The low levels of He₂H₈¹¹⁺ as a bicapped square antiprism

Nuclei 1–4 (charge 1) are at height z = 0.48, 0.84 from the z axis, at azimuths 0°, 90°, 180° and 270°; nuclei 5–8 (charge 1) are at height z = −0.48, 0.84 from the z axis, at azimuths 45°, 135°, 225° and 315°; nucleus 9 (charge 2) is at (0,0,1.92); nucleus 10 (charge 2) is at (0,0,−1.92). They are held fixed. An electron in ℝ³, at distances r₁, …, r₁₀ from them, has H = −½Δ − 1/r₁ − … − 1/r₈ − 2/r₉ − 2/r₁₀ in atomic units. Which levels lie below −4.5, and in what order?

Bounds are rounded outwards (lower ones down, upper ones up). Gaps come from the printed bounds.

The point group D₄d makes the sites within {1–8} and {9,10} equivalent. Its 7 symmetry sectors are named here by a function that belongs to each, about the centroid, (s) being the invariant one and φ the azimuth; (x,y), (xy) and (xz) are 2-fold. The second level of (s) is called 2(s). One s orbital on each of the 10 sites spans 2×(s), (x,y), 2×(z), (xy) and (xz), and the 30 p orbitals span 3×(s), 4×(x,y), 3×(z), 3×(xy), 4×(xz), (sin 4φ) and (z sin 4φ).

The table gives the distances Rᵢⱼ and, from their unrounded values, the potential of the other charges Zⱼ and ⟨H⟩ (rounded up) in each nucleus's own 1s orbital.
site | to 1–8 | to 9,10 | Σ Zⱼ/Rᵢⱼ | 1s energy
1 | 1.16 (×2), 1.19 (×2), 1.68, 1.83 (×2) | 1.67, 2.54 | 7.09 | −6.61
9 | 1.67 (×4), 2.54 (×4) | 3.84 | 4.49 | −6.47

By Birman–Schwinger, the levels below −(3)²/2 are as many as the eigenvalues above 3 of Σ ZᵢPᵢₙ/n, where Zᵢ is site i's charge and Pᵢₙ projects on its shell n of Sturmians (hydrogen orbitals with exponent 3) in the inner product of −½Δ + 4.5. Past shell N, replacing 1/n by 0 can only lower that count, and by 1/(N+1) only raise it. The larger count is finite once 12/(N+1) < 3, from N = 4 on. Interval arithmetic gives these numbers of levels in each sector, and of states in all:
N | (s) | (x,y) | (z) | (xy) | (xz) | others | states | time
2 | ≥1 | ≥0 | ≥0 | ≥0 | ≥0 | ≥0 | ≥1 | 6 ms
3 | ≥1 | ≥0 | ≥1 | ≥0 | ≥0 | ≥0 | ≥2 | 8 ms
4 | 2–5 | 1–2 | 1–4 | 0–2 | 0–2 | 0 | 5–21 | 30 ms
6 | 3 | 1 | 2 | 1 | 1 | 0 | 11 | 60 ms
So exactly 11 states, not counting spin, lie below −4.5.

Moving the exponent from 3 until a count changes encloses each level E.
level | N=4 (90 ms) | N=8 (0.3 s) | N=13 (3.4 s) | functions | last gap/(−E)
1(s) | [−8.75, −7.48] | [−8.532, −8.507] | [−8.5250, −8.5192] | 607 | 0.07%
2(s) | [−8.15, −4.57] | [−6.62, −6.19] | [−6.498, −6.415] | 607 | 1%
3(s) | [−5.52, −3.52] | [−4.981, −4.931] | [−4.9736, −4.9705] | 607 | 0.06%
1(x,y) | [−7.17, −5.44] | [−6.851, −6.804] | [−6.8405, −6.8327] | 1022 | 0.1%
1(z) | [−8.31, −5.82] | [−7.23, −7.09] | [−7.187, −7.157] | 607 | 0.4%
2(z) | [−7.05, −3.20] | [−5.88, −5.32] | [−5.732, −5.635] | 607 | 2%
1(xy) | [−5.67, −3.25] | [−5.084, −5.000] | [−5.0688, −5.0602] | 1019 | 0.2%
1(xz) | [−5.93, −3.60] | [−5.348, −5.250] | [−5.3339, −5.3258] | 1022 | 0.2%
Of 24 pairs of levels in different sectors, these columns order 6, 23 and 24. N = 13 proves 1(s) < 1(z) < 1(x,y) < 2(s) < 2(z) < 1(xz) < 1(xy) < 3(s).

The first excitation, to 1(z), costs between 1.33 and 1.37.

With all lengths times 0.5, N = 13 gives 1(s) in [−14.9999, −14.9951], 1(z) in [−11.456, −11.440], 1(x,y) in [−10.2896, −10.2851], 2(s) in [−9.055, −9.022], 2(z) in [−6.361, −6.338], 1(xz) in [−6.9908, −6.9875], 1(xy) in [−6.4295, −6.4272] and 3(s) in [−7.0530, −7.0476]. So on the way 2(z) crosses 1(xz), 2(z) crosses 1(xy), 2(z) crosses 3(s), 1(xz) crosses 3(s) and 1(xy) crosses 3(s).